Density-matrix conditions for isoindole in the Hubbard model

The molecule is C₈H₇N, with the SMILES c1ccc2c[nH]cc2c1. Its nine heavy atoms, numbered in that order, have one π orbital each, and the 10 bonds are 1–2–…–9, 1–9 and 4–8. The Hamiltonian is H = −t Σ hᵢⱼ + Σ εᵢnᵢ + U Σ nᵢ↑nᵢ↓, where hᵢⱼ = Σσ (c†ᵢσ cⱼσ + h.c.) hops along a bond. Here t = 1 and U = 1, so energies are in units of t. The site energy εᵢ is −2 on nitrogen 6, and 0 elsewhere.

We bound E₀, the lowest energy of this finite lattice model with 10 π electrons and any spin, by minimizing ⟨H⟩ under conditions that every two-electron density matrix obeys. The dual solutions are verified in interval arithmetic.

Bounds are rounded outwards (lower ones down, upper ones up). Gaps, gains and their percentages come from the printed numbers.

The Hückel levels are −2.900, −2, −1.194, −1.133, −0.295, 0.669, 1.295, 1.364 and 2.194, so 10 free electrons close a shell below a gap of 0.964. The best determinant found gives E₀ ≤ −12.1820 and a Lanczos vector of spin 0 over 15,876 determinants gives E₀ ≤ −12.3219, a correlation energy of 0.1399.

Averaged over spin rotations and the symmetry (1↔2, 3↔9, 4↔8, 5↔7), the one- and two-electron density matrices have 906 distinct entries, which fix ⟨H⟩ and are tied by ⟨Σnᵢ⟩ = 10 and ⟨c†c(Σnᵢ − 10)⟩ = 0. Condition D asks for ⟨A†A⟩ ≥ 0 for every combination A of products cc, which gives blocks of 45 singlet and 36 triplet pairs. Alone, it lets all 45 electron pairs take the ground state of two electrons with the one-body terms divided by 9. That energy is at least −0.5695 for a singlet and −0.5445 for a triplet, so E₀ ≥ 45×(−0.5695) = −25.6275. This puts 8.21 electrons in one orbital.

Q does the same for c†c†, and G for c†c less a constant, with 81 charge and 81 spin operators. T1 and T2 ask for ⟨A†A + AA†⟩ ≥ 0 with A made of ccc or of c†cc, in which three-electron terms cancel. Here their terms lie on at most two atoms or on one of the 13 connected triples. Symmetry splits the blocks further.

conditions | largest block | seconds | E₀ ≥ | gap/correlation energy
DQ | 25 | 1.0 | −12.723 | 287%
DG | 41 | 3.4 | −12.3664 | 32%
DQG | 41 | 4.1 | −12.3475 | 18%
DQG + T1 | 49 | 5.1 | −12.3419 | 14%
DQG + T2 terms within a bond | 41 | 4.5 | −12.3474 | 18%
DQG + T2 terms on any two atoms | 113 | 6.8 | −12.3416 | 14%
DQG + T1 + T2 | 152 | 14 | −12.3318 | 7.1%

The optima found violate the missing conditions by these lowest eigenvalues, for A with a unit vector of coefficients over distinct products of spin orbitals.

optimum | Q (singlet, triplet) | G (charge, spin) | T1 (spin ½, 3/2) | T2 (spin ½, 3/2)
D | −3.9, −3.9 | −14, −33 | −3.4, −2.7 | −21, −19
DQ | imposed | −0.14, −0.14 | −0.036, −0.013 | −0.15, −0.099
DG | −0.015, −0.0028 | imposed | −0.0039, ≥ 0 | −0.0095, −0.0035
DQG | imposed | imposed | −0.0016, ≥ 0 | −0.0024, −0.0016
DQG + T1 | imposed | imposed | imposed | −0.0016, −0.0016

A most violated T2 operator at the DQG optimum has 20%, 73% and 7% of its weight on one, two and three atoms. Of the 0.0157 that T1 and T2 gain together, T1 alone brings 36% and T2 within bonds 1%. Taking one block out of DQG lowers its unrounded bound by 0.117 for G's spin block, 0.023 for G's charge block, 0.009 for Q's singlets, 0.006 for D's singlets and 0.004 for Q's triplets, and by under 0.001 for D's triplets. Some of the uncertified optimal moments compare with the symmetry-averaged trial state's as follows.

moment | DQ | DQG | all five | trial state
⟨n₁⟩ | 1.033 | 1.034 | 1.034 | 1.034
⟨n₃⟩ | 1.018 | 1.016 | 1.015 | 1.015
⟨n₄⟩ | 1.071 | 1.072 | 1.073 | 1.073
⟨n₅⟩ | 1.067 | 1.063 | 1.062 | 1.063
⟨n₆⟩ | 1.623 | 1.631 | 1.631 | 1.631
⟨n₁↑n₁↓⟩ | 0.158 | 0.228 | 0.231 | 0.232
⟨n₃↑n₃↓⟩ | 0.151 | 0.215 | 0.218 | 0.220
⟨n₄↑n₄↓⟩ | 0.182 | 0.251 | 0.260 | 0.263
⟨n₅↑n₅↓⟩ | 0.181 | 0.240 | 0.242 | 0.244
⟨n₆↑n₆↓⟩ | 0.631 | 0.656 | 0.657 | 0.658
⟨h₁₂⟩ | 1.095 | 1.131 | 1.128 | 1.126
⟨h₁₉⟩ | 1.464 | 1.471 | 1.474 | 1.480
⟨h₃₄⟩ | 0.993 | 1.023 | 1.023 | 1.020
⟨h₄₅⟩ | 1.268 | 1.282 | 1.286 | 1.289
⟨h₄₈⟩ | 0.905 | 0.924 | 0.928 | 0.928
⟨S₁·S₂⟩ | −0.244 | −0.154 | −0.148 | −0.145
⟨S₁·S₉⟩ | −0.424 | −0.258 | −0.258 | −0.257
⟨S₃·S₄⟩ | −0.200 | −0.125 | −0.120 | −0.117
⟨S₄·S₅⟩ | −0.319 | −0.191 | −0.190 | −0.190
natural occupation 4 | 1.969 | 1.984 | 1.985 | 1.986
natural occupation 5 | 1.969 | 1.968 | 1.968 | 1.973
natural occupation 6 | 0.035 | 0.033 | 0.030 | 0.026
natural occupation 7 | 0.031 | 0.017 | 0.016 | 0.015

As the electron number N varies, the first three rungs give these lower bounds.

N | best determinant | trial spin | E₀ ≤ | DQ | DG | DQG | last gap/correlation energy
8 | −12.447 | 0 | −12.561 | −12.884 | −12.598 | −12.591 | 26%
9 | −12.422 | 1/2 | −12.537 | −12.940 | −12.601 | −12.584 | 41%
10 | −12.1820 | 0 | −12.3219 | −12.723 | −12.3664 | −12.3475 | 18%
11 | −10.973 | 1/2 | −11.086 | −11.429 | −11.189 | −11.129 | 38%
12 | −9.595 | 0 | −9.712 | −9.954 | −9.795 | −9.731 | 16%